A Delsarte–Yudin test of orthogonal simplices with 2, 3, 4 and 4 vertices as a ground state of 1/r⁴ on S⁸

N = 13 classical particles lie on the unit sphere in ℝ⁹, and r is the chord between two. The energy E sums 1/r⁴ over all 78 pairs, and E₀ is its minimum. The candidate is the vertices of regular simplices of 2, 3, 4 and 4 points, centred at 0 in mutually orthogonal subspaces.

Bounds are rounded outwards (lower ones down, upper ones up). Unlike other decimals, differences from a bound (also as percentages) use its printed value.

The simplices contain 1 pair with inner product −1, 3 pairs with inner product −1/2 and 12 pairs with inner product −1/3, and the other 62 pairs are orthogonal.

With t = x·y = 1 − r²/2, a pair has f(t) = 1/(2 − 2t)². The zonal polynomials of S⁸ are P₁ = t, P₂ = (9t² − 1)/8, P₃ = (11t³ − 3t)/8, … Decimals are calculated from unrounded values, and then rounded.
t | partners n (mean) | f | P₂ | P₃
−1 | 2/13 | 1/16 | 1 | −1
−1/2 | 6/13 | 1/9 | 5/32 | 1/64
−1/3 | 24/13 | 9/64 | 0 | 2/27
0 | 124/13 | 1/4 | −1/8 | 0
So E/N = ½ Σ n f = 211/156. The candidate's structure factors S_k = 1 + Σ n P_k are S₁ = 0, S₂ = 7/208, S₃ = 3707/3744, so it's a 1-design. Any configuration's S_k are sums of squares, and for h = Σ c_k P_k,
2E/N = 13c₀ − h(1) + Σ n (f − h) + Σ_(k≥1) c_k S_k.
A bound needs h ≤ f and c₁, c₂, … ≥ 0.

Interpolating f at its own −1, −1/2, −1/2, −1/3, −1/3, 0, 0 gives Newton coefficients 1/16, 7/72, 11/108, 31/288, 5/48, 13/96, 1/6, and h = 0.362373 + (44771/54912) P₁ + (54137/50544) P₂ + (4561/4752) P₃ + (38975/65637) P₄ + (167/702) P₅ + (32/663) P₆. It proves E₀/N ≥ 0.311, and misses the candidate by (c₂S₂ + c₃S₃ + c₄S₄ + c₅S₅ + c₆S₆)/2 ≈ 1.04.

In an ideal 2-design, the 12 partners would have Σt = −1, Σt² = 4/9. Radau quadrature puts them at −1 and the root of 99t + 5, with weights 0.41, 11.59. The divided differences of f at −1, −5/99, −5/99 are
order 0: 1/16, 9801/43264, 9801/43264
order 1: 14949/86528, 0.431296
order 2: 0.272283
Newton's products expand as
t + 1 = 1 + P₁
(t + 1)(t + 5/99) = 16/99 + (104/99) P₁ + (8/9) P₂
So h = 0.27927 + (39699/86528) P₁ + (136125/562432) P₂. The slack f − h = (9801/4499456)(t + 1)(t + 5/99)²(177 − 125t)/(1 − t)² is nonnegative on [−1, 1). Hence E₀/N ≥ (13c₀ − h(1))/2 ≈ (13 × 0.27927 − 42403/43264)/2, and
1.3252 ≤ E₀/N ≤ 1.3526.

These bounds differ by 0.0274, which is 2.2% of the 1.27 saved over random positions. Of the slack, 19.8% comes from t = −1/2, 48.2% from t = −1/3, 17.1% from t = 0 and 14.9% from S₂. The candidate is not a ground state: numerical descent reaches a verified E/N ≤ 1.3496, which is below the candidate's E/N by 0.00296, or 11% of the gap. So 1.3252 ≤ E₀/N ≤ 1.3496.

Lower degrees give 1.278 (degree 1, contacts at −0.083).